Bounds on the spread of a π₂ hole in cinnoline

Cinnoline, C₈H₆N₂, has the SMILES c1ccc2nnccc2c1, whose order numbers its heavy atoms. It is held planar, with these (y, z) in Å: C1 (−0.40, −2.16), C2 (1.02, −2.07), C3 (1.64, −0.85), C4 (0.87, 0.34), N5 (1.54, 1.54), N6 (0.87, 2.66), C7 (−0.49, 2.64), C8 (−1.24, 1.49), C9 (−0.56, 0.26), C10 (−1.17, −1.02). Hydrogens lie on the outer bisectors, with C–H = 1.09 Å. Ĥ is the Coulomb Hamiltonian of 8 of its 10 valence π electrons (60 electrons in all are frozen) in 8 orbitals: π₂² π₃² π₄² π₅² of Hartree–Fock (RHF) in 6-31G, and the lowest 4 of the 5 virtual π combinations closest to the STO-3G space. Its rounded integrals define a finite-basis problem, not the continuum one. Energies are in eV, with totals counted from E(RHF) = −415.121 Eh. The Fock levels are π₂ −13.53 (18% each on C1 and N6), π₃ −11.72 (28% on C8), π₄ −9.78, π₅ −8.84, π₆ 3.22 (24% on N5), π₇ 4.68 (22% on C7), π₈ 6.87 (23% on C10) and π₉ 9.10. Percentages are uncertified weights of orbitals on atoms and, below, of vectors in excitations i → a of the RHF determinant (only the largest are listed).

ψ is the lowest of 1764 ¹A′ states (in Cs). An electron is suddenly removed from π₂. Bound the probability F(t) that the ion is left less than t above ψ, from k Lanczos steps on the normalized hole state. Their diagonal and off-diagonal elements a_k and b_k are fixed by its first 2k energy moments (ψ comes from an untimed, verified diagonalization). Bounds are rounded outwards. Widths are taken from the printed bounds; other table entries, intermediate steps and diagnostics use unrounded values.

The π₂ spin orbital has occupation 0.9836, and its hole spreads over 2352 ²A″ states with mean a₁ = 13.832, against Koopmans' 13.53. The variance, b₁² = 2.642², is 24% π₄ π₅ → π₇, 14% π₄² → π₆ and 8.9% π₃ π₅ → π₈. By Cantelli, F(10) ≤ 2.642²/(2.642² + 3.832²) ≈ 0.323 and F(22) ≥ 8.168²/(2.642² + 8.168²) ≈ 0.905.

With a₂ = 20.834 and b₂ = 5.963, the orthonormal polynomials at t = 16 are p₁ = 2.168/2.642 = 0.8206 and p₂ = (−4.834×0.8206 − 2.642)/5.963 = −1.1083. So a line at 16 can hold at most 1/(1 + 0.8206² + 1.1083²) ≈ 0.345. It does so when the Lanczos matrix is extended to 3×3 with the diagonal element 16 − 5.963×0.8206/(−1.1083) ≈ 20.4, which gives the rounded weights 0.6338 at 12.2, 0.3446 at 16 and 0.0217 at 26.9. By the Chebyshev–Markov–Stieltjes inequalities, its weight below t, without and with that line, encloses the true one: F(16) is in [0.633, 0.979]. No gap is needed.

The chain goes on with (a, b) = (30.4, 8.3), (34.3, 14.1), …, and 32 steps take 150 ms. The table bounds F(t), and its last row the most that any cell of a fine partition of the energy axis can hold:
t | k = 1 | k = 2 | k = 4 | k = 8 | k = 16 | k = 32
10 | [0, 0.323] | [0, 0.127] | [0, 0.016] | [0, 0.006] | [0, 0.005] | [0.003, 0.004]
12 | [0, 0.676] | [0, 0.550] | [0, 0.304] | [0, 0.230] | [0.002, 0.059] | [0.008, 0.013]
13 | [0, 0.910] | [0, 0.910] | [0.112, 0.850] | [0.215, 0.830] | [0.522, 0.806] | [0.759, 0.776]
14 | [0.003, 1] | [0.172, 0.960] | [0.578, 0.871] | [0.649, 0.848] | [0.755, 0.816] | [0.771, 0.806]
15 | [0.163, 1] | [0.460, 0.971] | [0.702, 0.892] | [0.739, 0.865] | [0.783, 0.827] | [0.803, 0.814]
16 | [0.402, 1] | [0.633, 0.979] | [0.748, 0.921] | [0.773, 0.891] | [0.794, 0.849] | [0.807, 0.824]
18 | [0.713, 1] | [0.787, 0.992] | [0.798, 0.986] | [0.811, 0.976] | [0.826, 0.964] | [0.855, 0.948]
22 | [0.905, 1] | [0.905, 1] | [0.948, 0.999] | [0.962, 0.997] | [0.970, 0.995] | [0.976, 0.992]
any one line | ≤ 1 | ≤ 0.94 | ≤ 0.84 | ≤ 0.80 | ≤ 0.79 | ≤ 0.77

Diagonalization (uncertified) finds the main lines 0.76 at 12.63 (71% π₂ hole), 0.035 at 14.02 (55% π₅² → π₆), 0.065 at 17.54 (27% π₄ π₅ → π₇) and 0.014 at 18.98 (10% π₃ π₄ → π₆). The widest interval left, at t = 18, is 0.46 eV from the line at 17.54. By k = 32, at least 23% of the π₂ hole is provably outside its strongest line.

For each hole, the same bounds on F at a window's two ends bound the weight in it:
hole | occupation | a₁ | b₁ | k | heaviest Ritz line | window | weight in it
π₂ | 0.984 | 13.83 | 2.64 | 32 | 0.762 at 12.63 | 11 to 15 | [0.800, 0.810]
π₃ | 0.976 | 12.17 | 2.42 | 32 | 0.900 at 11.50 | 9 to 13 | [0.908, 0.910]
π₄ | 0.968 | 10.39 | 2.60 | 32 | 0.948 at 9.84 | 8 to 12 | [0.948, 0.950]
π₅ | 0.957 | 9.58 | 2.82 | 32 | 0.952 at 8.98 | 7 to 11 | [0.952, 0.953]